Blume–Emery–Griffiths model on the rock-salt lattice, with J₁, K₁, h and D

The infinite rock-salt lattice consists of the integer points (x, y, z), of type A where x + y + z is even and B where it is odd, with metric R² = x² + y² + z². Each site has a spin S = 0 or ±1, and H = Σ J SᵢSⱼ + Σ K Sᵢ²Sⱼ² + Σ D Sᵢ² − Σ h Sᵢ, counting each pair once, with couplings labelled by symmetry class.

class | R² | example | pairs per site
1 | 1 | (0,0,0) to (1,0,0), A–B | 3

Bound the ground-state energy per site, E₀, for (J₁, K₁, h, D) = (3, 3, 15, 4), (5, 5, 4, 13) and (4, 1, 4, −1).

With spatial averages M = ⟨S⟩, Q = ⟨S²⟩, C = ⟨SᵢSⱼ⟩ and X = ⟨Sᵢ²Sⱼ²⟩, the energy per site is E = 3J₁C₁ + 3K₁X₁ − (1/2)hM_A − (1/2)hM_B + (1/2)DQ_A + (1/2)DQ_B. An inequality that holds in every state of a small cluster can be averaged over all the cluster's symmetry images. That makes it a linear constraint on these moments in any configuration, periodic or not. Below, a, b, c, … are the values on a cluster's sites, in order, and brackets give the classes of their pairs. Each step adds a constraint that the last optimum violates, and minimizes E again. The steps were picked from a wider search, with the final certificate known.

For (3, 3, 15, 4), E = −(15/2)M_A − (15/2)M_B + 2Q_A + 2Q_B + 9C₁ + 9X₁. Term by term, E ≥ −24 at the moments (M_A, M_B, Q_A, Q_B, C₁, X₁) = (1, 1, 0, 0, −1, 0).
On the site a (0,0,0) [type A], the integer N = a has ⟨N⟩ = M_A and ⟨N²⟩ = Q_A, so N(N−1) ≥ 0 gives L₁ = −M_A + Q_A ≥ 0. It was −1 at the last optimum; now linear programming gives E ≥ −22 at (1, 1, 1, 0, −1, 0).
On (1,0,0) [type B], (a)(a−1) ≥ 0 gives L₂ = −M_B + Q_B ≥ 0. It was −1; now E ≥ −20 at (1, 1, 1, 1, −1, 0).
On (0,0,0), (1,0,0) [types AB; in class 1], (a+b−1)(a+b−2) ≥ 0 gives L₃ = 2 − 3M_A − 3M_B + Q_A + Q_B + 2C₁ ≥ 0. It was −4; now E ≥ −10 at (1, −1/3, 1, 1, −1, 0).
On the sites of L₃, (a+b)(a+b−1) ≥ 0 gives L₄ = −M_A − M_B + Q_A + Q_B + 2C₁ ≥ 0. It was −2/3; now E ≥ −8 at (1, 0, 1, 1, −1/2, 0).
On the sites of L₃, −a² − b² + a²b² ≥ −1 in all 3² states, so L₅ = 1 − Q_A − Q_B + X₁ ≥ 0. It was −1; now E ≥ −11/2 at (1, 0, 1, 0, 0, 0).
The certificate is E + 11/2 = 3L₁ + 3L₂ + (9/2)L₄ + (11/2)L₅ + (7/2)X₁, in which no term is negative. From above, a search of periodic cells suggests S = +1 on type A and S = 0 on type B. Per cell SᵢSⱼ sums to 0 over 6 pairs, which matches the optimum, so E₀ = −11/2.
Relative to the ordering energy (a uniformly random configuration’s energy minus this one’s), 20/3 + 11/2 = 73/6, the gap went 152%, 136%, 119%, 37%, 21%, 0, and dropping one constraint reopens it to 33% (L₄) or 21% (L₅). Dropping just L₁ or L₂ costs nothing. For general couplings the multipliers are (h − 3J₁)/2 on L₁, (h − 3J₁)/2 on L₂, 3J₁/2 on L₄, (h − D)/2 on L₅, 0 on (1 − M_A) and (6K₁ − h + D)/2 on X₁. Varying h alone, the proof holds for 9 ≤ h ≤ 22.

For (5, 5, 4, 13), E = −2M_A − 2M_B + (13/2)Q_A + (13/2)Q_B + 15C₁ + 15X₁. With L₁ to L₅, E ≥ −11 at (−1, −1, 0, 0, −1, 0).
On the sites of L₃, (a+b)(a+b+1) ≥ 0 gives L₆ = M_A + M_B + Q_A + Q_B + 2C₁ ≥ 0. It was −4; now E ≥ −1 at (1, −1, 1, 0, −1/2, 0).
On the sites of L₃, ab + a²b² ≥ 0 in all 3² states, so L₇ = C₁ + X₁ ≥ 0. It was −1/2; now E ≥ 0 at (0, 0, 0, 0, 0, 0).
The certificate is E = (17/4)L₄ + (9/4)L₆ + 2L₇ + 13X₁. Take S = 0 everywhere. Per cell SᵢSⱼ sums to 0 over 6 pairs, which matches the optimum, so E₀ = 0.
Relative to the ordering energy, 46/3, the gap went 72%, 6.5%, 0, and dropping one constraint reopens it to 6.5% (L₇). Dropping just L₄ or L₆ costs nothing. For general couplings the multipliers are 0 on L₁, (h + D)/4 on L₄, (D − h)/4 on L₆, 3J₁ − D on L₇, 0 on Q_B and 3K₁ + D − 3J₁ on X₁. Varying h alone, the proof holds for −13 ≤ h ≤ 13. Above 13 the structure is beaten by S = +1 on type A and S = 0 on type B, with moments (1, 0, 1, 0, 0, 0).

For (4, 1, 4, −1), E = −2M_A − 2M_B − (1/2)Q_A − (1/2)Q_B + 12C₁ + 3X₁. With L₁ to L₇, E ≥ −10 at (1, −1, 1, 1, −1, 1).
The certificate is E + 10 = 2L₄ + 3L₇ + (5/2)(1 − Q_A) + (5/2)(1 − Q_B) + 5(1 + C₁). Take S = +1 on type A and S = −1 on type B. Per cell SᵢSⱼ sums to −6 over 6 pairs, which matches the optimum, so E₀ = −10.
Relative to the ordering energy, 2/3 + 10 = 32/3, dropping one constraint reopens the gap to 13% (L₄). Dropping just L₇ costs nothing. For general couplings the multipliers are h/2 on L₄, 3K₁ on L₇, 0 on (1 − M_A), (h − D)/2 on (1 − Q_A), (h − D)/2 on (1 − Q_B) and 3J₁ − 3K₁ − h on (1 + C₁). Varying h alone, the proof holds for 0 ≤ h ≤ 9.

The searches whose results were kept took 0.3 s.